Lowest level of a decomino with hard, free and attractive walls

· · A ·
B C D E
F G H I
· J · ·

In the union of these 10 unit squares, a particle has the energy ∫|∇ψ|² + ∮αψ², so that ∂ψ/∂n + αψ = 0 on the boundary. Here α = −1.5 along the bottom of HI; α = 0 (free, or Neumann) along the right of EI; and α = ∞ (hard, ψ = 0) on every other wall. Bound the lowest eigenvalue λ, in the continuum, and decide its sign. Where is the coarse lower bound's slack?

Bounds are rounded outwards (lower ones down, upper ones up). Gaps come from the printed numbers.

Along a straight run of squares, the energy per unit probability is at least the lowest level of an interval with the same length and end coefficients.

direction | runs | length | α at the ends | level ≥
along x | A, J | 1 | ∞, ∞ | 9.869
along x | BCDE, FGHI | 4 | 0, ∞ | 0.154
along y | ADH | 3 | −1.5, ∞ | −2.249
along y | BF | 2 | ∞, ∞ | 2.467
along y | CGJ | 3 | ∞, ∞ | 1.096
along y | EI | 2 | −1.5, ∞ | −2.228

No square's two runs are cheaper than D's, so slicing gives λ ≥ −2.095.

From above, try a piecewise bilinear ψ with these corner values:

 ·  ·  0  0  ·
 0  0  0  0  0
 0  0  1  2  3
 0  0  0 10 14
 ·  0  0  ·  ·

Summed over A to J, ∫|∇ψ|² = (0 + 0 + 4 + 16 + 40 + 0 + 4 + 336 + 588 + 0)/6 = 494/3 and ∫ψ² = (0 + 0 + 4 + 28 + 76 + 0 + 4 + 528 + 2184 + 0)/36 = 706/9. The integral of ψ² is 536/3 where α = −1.5. So λ ≤ −465/353 ≤ −1.317.

Hersch's method gives each shared edge its own number p, and adds p∫ψ² over that edge to the energy on one side and −p∫ψ² on the other, which changes nothing in total. Each square then separates into intervals with these Robin coefficients at their ends (α at walls), and λ is at least the lowest square's level. The table gives each interval's two coefficients and its ground state, with rounded constants and coordinates measured within the square, and adds up the exact levels, each rounded down.

square | x ends: ground state | y ends: ground state | level ≥
A | (∞, ∞): sin(πx) | (−3.42, ∞): sinh(3.41(1−y)) | 9.869 − 11.646 = −1.777
B | (∞, −2.07): sinh(1.99x) | (−0.14, ∞): sin(1.48(1−y)) | −3.980 + 2.179 = −1.801
C | (2.07, −0.8): sinh(0.522x + 0.26) | (−1.47, ∞): sinh(1.24(1−y)) | −0.273 − 1.550 = −1.823
D | (0.8, −0.39): sin(0.294x + 0.35) | (−1.45, 3.42): sinh(1.37(1−y) + 0.43) | 0.086 − 1.884 = −1.798
E | (0.39, 0): cos(0.587(1−x)) | (−1.63, ∞): sinh(1.46(1−y)) | 0.344 − 2.146 = −1.802
F | (∞, −2.19): sinh(2.13x) | (∞, 0.14): sin(1.66y) | −4.533 + 2.739 = −1.794
G | (2.19, −2.23): cosh(2.23x + 2.3) | (3.42, 1.47): sin(1.78y + 0.48) | −4.976 + 3.171 = −1.805
H | (2.23, −0.47): sin(0.666x + 0.29) | (−1.5, 1.45): cosh(1.50(1−y) + 2.0) | 0.443 − 2.258 = −1.815
I | (0.47, 0): cos(0.636(1−x)) | (−1.5, 1.63): sinh(1.49(1−y) + 1.6) | 0.404 − 2.231 = −1.827
J | (∞, ∞): sin(πx) | (∞, −3.42): sinh(3.41y) | 9.869 − 11.646 = −1.777

Hence λ ≥ −1.827, set by I. Subdividing tightens this. Each row below uses the optimal p on its grid for the lower bound, and Rayleigh–Ritz with piecewise biquadratic functions for the upper one. The best trial state's kinetic energy is 2.75. Graded parts grow as 1:3:5:… from both ends.

parts per side | numbers p | functions | lower | upper | gap/kinetic energy | time
1 | 12 | 32 | −1.822 | −1.680 | 5.2% | 7 ms
2 equal | 64 | 144 | −1.800 | −1.712 | 3.2% | 10 ms
4 graded | 288 | 608 | −1.771 | −1.731 | 1.5% | 30 ms
8 graded | 1216 | 2496 | −1.756 | −1.738 | 0.65% | 0.1 s
16 graded | 4992 | 10112 | −1.7489 | −1.7417 | 0.26% | 0.4 s

The attraction pulls λ below zero, which the bilinear trial state is the first to prove.

With undivided squares, the best p makes all 10 levels equal, and their Lagrange multipliers act as probabilities. On the best trial state the 10 inequalities have a total slack of −1.7417 − (−1.822) ≈ 0.080. The shares, uncertified, are:

square | multiplier | trial probability | slack
I | 68.0% | 72.5% | 2.5%
H | 26.4% | 22.9% | 70.2%
E | 2.6% | 2.8% | 0.2%
D | 1.3% | 1.1% | 2.6%
G | 1.3% | 0.6% | 16.1%
C | 0.3% | 0.1% | 0.7%
J | 0.1% | <0.1% | 7.5%
the other three together | <0.1% | <0.1% | 0.2%